Choosing moments to bound the energy of a hexagonal bipyramid in the Hubbard model

The eight sites have one orbital each, and the 18 bonds are 1–2–…–7, 1–6, 1–7, 1–8, 2–7, 2–8, 3–7, 3–8, 4–7, 4–8, 5–7, 5–8 and 6–8. The Hamiltonian is H = −t Σ hᵢⱼ + U Σ nᵢ↑nᵢ↓, where hᵢⱼ = Σσ (c†ᵢσ cⱼσ + h.c.) hops along a bond. Here t = −1 and U = 8, so energies are in units of |t|.

E₀ is the lowest energy of this finite lattice model with 10 electrons. Which of 10 families of constraints raise a lower bound on it most?

Bounds are rounded outwards (lower ones down, upper ones up), and in the table of candidates, shares between 1.5% and 2% are rounded down. Unless stated otherwise, gaps and percentages come from the printed numbers.

The one-electron levels are −2.606, −2, −1 (twice), 0, 1 (twice) and 4.606, so 10 free electrons close a shell below a gap of 1.000, at a total of −13.21. With the interaction, the best determinant found, which breaks spin symmetry with |n↑ − n↓| up to 0.77, gives E₀ ≤ 9.2142, and a Lanczos vector of spin 0 over 3136 determinants gives E₀ ≤ 7.8244. Their difference, 1.3898, serves as the correlation energy.

A ground state makes the matrix ⟨A†B⟩ positive semidefinite for A, B in any list of operators, and has ⟨A†(Σnᵢ − 10)⟩ = 0, so the least ⟨H⟩ under these conditions is a lower bound. The first list has 1, cᵢσ, nᵢ, nᵢ↑nᵢ↓, cᵢ↑cᵢ↓, the spins Sᵢ and their adjoints. Averaging over spin rotations and the 24 permutations of the sites that preserve H leaves 35 unknown moments, and the bound is 2.7888. No state has the optimal moments found. They make site 1 empty, single and double with probabilities p₀ = 0.000, p₁ = 0.880 and p₂ = 0.120, for which Cauchy–Schwarz limits √(⟨h₁₂⟩² + ⟨h₁₆⟩² + ⟨h₁₇⟩² + ⟨h₁₈⟩²) to √(8p₁)(√p₀ + √p₂) = 0.92, yet they have √(1.092² + 1.092² + 0.555² + 0.555²) = 1.73.

At site 1 the equations of motion are
  [c₁↑, H] = c₂↑ + c₆↑ + c₇↑ + c₈↑ + 8n₁↓c₁↑,
  [n₁↓c₁↑, H] = 8n₁↓c₁↑ + (n₁↓c₂↑ − S⁻₁c₂↓ + c†₂↓c₁↑c₁↓) + (n₁↓c₆↑ − S⁻₁c₆↓ + c†₆↓c₁↑c₁↓) + (n₁↓c₇↑ − S⁻₁c₇↓ + c†₇↓c₁↑c₁↓) + (n₁↓c₈↑ − S⁻₁c₈↓ + c†₈↓c₁↑c₁↓).
They suggest some of these 10 candidates, each taken together with adjoints, spin-rotated images and i ↔ j:
- Hubbard operators: nᵢ↓cᵢ↑ on the 8 sites
- bond hops: c†ᵢσ cⱼσ′ on the 18 bonds
- bond pairs: cᵢσ cⱼσ′ on the 18 bonds
- spin-dressed electrons: Sᶻᵢcⱼ↑ + S⁻ᵢcⱼ↓ on the 18 bonds
- charge-dressed electrons: nᵢcⱼ↑ on the 18 bonds
- spin-3/2 operators: S⁺ᵢcⱼ↓ on the 18 bonds
- assisted hops: Σσ (nᵢ,−σ − ½)c†ᵢσ cⱼσ on the 18 bonds
- distant pair dressings: c†ₖ↓cᵢ↑cᵢ↓ on the 10 pairs i, k two bonds apart
- distant hops: c†ᵢσ cₖσ′ on the 10 pairs i, k two bonds apart
- three-site density matrices: ρ ⪰ 0 on the 42 connected triples

Each round tries every candidate left. The table gives the share of the remaining gap that it closes, and the best is kept. A row ends when its family is kept. We stop after six rounds. Figures for sets whose bounds aren't printed use unrounded values.

candidate | round 1 | round 2 | round 3 | round 4 | round 5 | round 6
Hubbard operators | 64%
bond hops | 39% | 0% | 4% | 0.1% | 1% | 1%
bond pairs | 14% | 0% | 0% | 1% | 2% | 2%
spin-dressed electrons | 0% | 50%
charge-dressed electrons | 13% | 8% | 14% | 8% | 11%
spin-3/2 operators | 0% | 0% | 6% | 1% | 0.4% | 0.2%
assisted hops | 29% | 0% | <0.1% | 1.7% | 1% | 1%
distant pair dressings | 11% | 18% | 5% | 17%
distant hops | 11% | 4% | 6% | 0.1% | 0.1% | 1%
three-site density matrices | 51% | 32% | 17%

round | added | moments | largest block | seconds for the kept set | E₀ ≥ | gap/correlation energy
1 | Hubbard operators | 46 | 6 | 0.03 | 6.0133 | 130%
2 | spin-dressed electrons | 109 | 13 | 0.07 | 6.9107 | 66%
3 | three-site density matrices | 282 | 13 | 0.2 | 7.0701 | 54%
4 | distant pair dressings | 326 | 19 | 0.2 | 7.1964 | 45%
5 | charge-dressed electrons | 407 | 26 | 0.4 | 7.2664 | 40%
6 | bond pairs | 421 | 26 | 0.4 | 7.2779 | 39%

The spin-dressed electrons work together with the Hubbard operators: they raise the bound by under 0.001 in round 1, but by 0.8974 in round 2. Once the Hubbard operators are in, the gain from three-site density matrices falls from 2.577 to 0.587. Leaving one family out of the final set multiplies its gap by 2.3 (Hubbard operators), 1.79 (spin-dressed electrons), 1.17 (three-site density matrices), 1.26 (distant pair dressings), 1.12 (charge-dressed electrons) and 1.02 (bond pairs).

Here are some uncertified moments of the optima found, beside the symmetry-averaged trial state's. Spin correlations are left out where the energy needn't fix them yet.

moment | round 1 | round 2 | round 6 | trial state
⟨n₁⟩ | 1.266 | 1.244 | 1.249 | 1.276
⟨n₇⟩ | 1.203 | 1.267 | 1.254 | 1.172
⟨n₁↑n₁↓⟩ | 0.286 | 0.269 | 0.274 | 0.302
⟨n₇↑n₇↓⟩ | 0.224 | 0.291 | 0.279 | 0.209
⟨h₁₂⟩ | −0.810 | −0.765 | −0.753 | −0.743
⟨h₁₇⟩ | −0.536 | −0.507 | −0.483 | −0.464
⟨S₁·S₂⟩ | – | −0.223 | −0.159 | −0.135
⟨S₁·S₇⟩ | – | −0.087 | −0.097 | −0.116

With the multipliers checked in interval arithmetic, the families kept give 7.2779 ≤ E₀ ≤ 7.8244. For other values of U, here is the bracket with the first list and Hubbard operators, and the share of it that one more family closes.

U | −8 | −2 | 1 | 2 | 4 | 16
E₀ ≤ | −44.758 | −20.023 | −10.072 | −7.105 | −1.646 | 24.965
E₀ ≥ | −45.972 | −20.331 | −10.173 | −7.529 | −2.839 | 22.904
bond hops | 0% | 0% | 0% | 0% | 0% | 0%
bond pairs | 0% | 0% | 0% | 0% | 0% | 0%
spin-dressed electrons | 5% | 25% | 56% | 59% | 52% | 48%
charge-dressed electrons | 27% | 33% | 25% | 15% | 10% | 8%
spin-3/2 operators | 0% | 0% | 0% | 0% | 0% | 0%
assisted hops | 0.3% | 0% | 0% | 0% | 0% | 0%
distant pair dressings | 17% | 28% | 19% | 24% | 22% | 16%
distant hops | 0% | 0% | 0% | 1% | 5% | 3%
three-site density matrices | 28% | 40% | 31% | 29% | 28% | 36%